Is Seidl's plan optimal for three particles with a Gaussian repulsion?

On a continuous line, the unit cells from x = 0 to 10 have constant densities ρ = A 0.2, B 0.3, C 0.5, D 0.4, E 0.2, F 0.1, G 0.2, H 0.3, J 0.4, K 0.4. Pairs at distance d repel with w = exp(−d²/49). V is the least mean repulsion of any plan, a joint distribution of the 3 positions with density ρ.

Bounds on V are rounded outwards (lower ones down, upper ones up), and percentages come from the printed numbers. Numbers after “at least” are rounded down, and those after “within” up, as is the constant κ.

With ∫xρ = 15.4 and ∫x²ρ = 106.400, the mean d² of a pair is at most (106.400 − 237.16/3) ≈ 27.35, which would need a fixed centre of mass. As w is falling and convex in d², V ≥ 1.716.

The running totals of ρ are 0.2, 0.5, 1, 1.4, 1.6, 1.7, 1.9, 2.2, 2.6, 3. Seidl's plan puts particles where they reach t, t + 1 and t + 2, for t uniform in (0, 1), moving linearly through
t | positions | repulsion, at the unrounded positions
0 | 0, 3, 7.33 | 1.848
0.2 | 1, 3.5, 8 | 1.910
0.4 | 1.67, 4, 8.5 | 1.942
0.5 | 2, 4.5, 8.75 | 1.967
0.6 | 2.2, 5, 9 | 1.963
0.7 | 2.4, 6, 9.25 | 1.957
0.9 | 2.8, 7, 9.75 | 1.928
1 | 3, 7.33, 10 | 1.914
Integrating over t gives V ≤ 1.9298601. The plan would be optimal if w were convex in d, but w is concave below d ≈ 4.95. The tangent at d = 7.85 stays under w down to 0, and using it on that stretch makes w convex and gives V ≥ 1.7351883. The two differ because neighbours come within 2.34.

A plan on cell centres becomes a continuous one, with the same distances, when all particles slide together across their cells. This one gives V ≤ 1.8728:
probability | cells | d | repulsion, rounded
0.1 | AGH | 6, 7, 1 | 0.47965 + 0.36788 + 0.97980 = 1.82733
0.1 | AHH | 7, 7, 0 | 0.36788 + 0.36788 + 1.00000 = 1.73576
0.1 | BEJ | 3, 7, 4 | 0.83221 + 0.36788 + 0.72142 = 1.92151
0.1 | BFJ | 4, 7, 3 | 0.72142 + 0.36788 + 0.83221 = 1.92151
0.1 | BGJ | 5, 7, 2 | 0.60037 + 0.36788 + 0.92161 = 1.88986
0.1 | CDJ | 1, 6, 5 | 0.97980 + 0.47965 + 0.60037 = 2.05982
0.3 | CDK | 1, 7, 6 | 0.97980 + 0.36788 + 0.47965 = 1.82733
0.1 | CEK | 2, 7, 5 | 0.92161 + 0.36788 + 0.60037 = 1.88986

For a lower bound, take any plan and round each coordinate up or down at random, independently and without bias, to a mesh of spacing h. That adds a variance of h²/6 on average, so if w″ ≤ κ the repulsion rises by at most κh²/6 for each pair, or κh²/2 in all. Here w″ peaks at d² = 73.5, and κ = 0.0183 suffices. Whatever the plan, each cell's weight goes equally to its ends, giving node occupations m. So for any potential u on the nodes, the rounded plan costs at least the mesh bound, Σmu + min(repulsion − Σu), minimized over all their configurations. For h = 1, with an optimal u rounded:
x = 0, 1, 2, 3, 4, 5, 6, 7, 8, 9, 10: m = 0.1, 0.25, 0.4, 0.45, 0.3, 0.15, 0.15, 0.25, 0.35, 0.4, 0.2; u = 0, 0.2177, 0.4502, 0.6112, 0.7028, 0.7345, 0.7127, 0.6502, 0.5241, 0.3015, 0.0779
Rounded down, Σmu is 1.41963 and the minimum is 0.43526, with particles at 2, 5 and 8.

Finer meshes, with upper bounds from sliding plans across cells of side h (the best of which stands for V in gap/V), give
h | nodes | mesh bound | κh²/2, rounded up | V ≥ | V ≤ | gap/V | time
1 | 11 | 1.8548 | 0.0092 | 1.8456 | 1.8728 | 1.5% | 0.02 s
1/2 | 21 | 1.8611 | 0.0023 | 1.8588 | 1.8655 | 0.36% | 0.02 s
1/4 | 41 | 1.86274 | 0.00058 | 1.86216 | 1.86383 | 0.090% | 0.04 s
1/8 | 81 | 1.86315 | 0.00015 | 1.86300 | 1.86343 | 0.023% | 0.1 s
1/16 | 161 | 1.863261 | 0.000036 | 1.863225 | 1.863329 | 0.0056% | 0.5 s
1/32 | 321 | 1.8632880 | 0.0000090 | 1.8632790 | 1.8633046 | 0.0014% | 4 s

In the finest mesh plan, particles can coincide, and the centre of mass has variance 0.015, against 0.96 in Seidl's. A particle's mean distance to its nearest neighbour, by its cell, is (uncertified)
cell | A | B | C | D | E | F | G | H | J | K
Seidl's plan | 2.75 | 2.42 | 3.58 | 2.58 | 2.53 | 3.16 | 3.00 | 3.85 | 4.38 | 3.08
mesh plan | 6.40 | 4.04 | 1.15 | 0.90 | 2.53 | 2.87 | 1.47 | 0.61 | 3.30 | 6.00

The best of these bounds are 1.8632790 ≤ V ≤ 1.8633046, so Seidl's plan is too high by at least 3.5%. Changing the range in w = exp(−d²/s), and taking the better of the mesh h = 1/16 and the bounds from Seidl's plan:
s | V ≥ | V ≤ | Seidl's plan | which is
4 | 0.1781 | 0.1782 | 0.1782 | optimal, as the tangent at d = 2.25 leaves w unchanged at all its distances
16 | 1.00091 | 1.00112 | 1.01108 | too high by at least 0.99%
121 | 2.4258 | 2.4260 | 2.4755 | too high by at least 2.0%
441 | 2.82256 | 2.82259 | 2.84031 | too high by at least 0.62%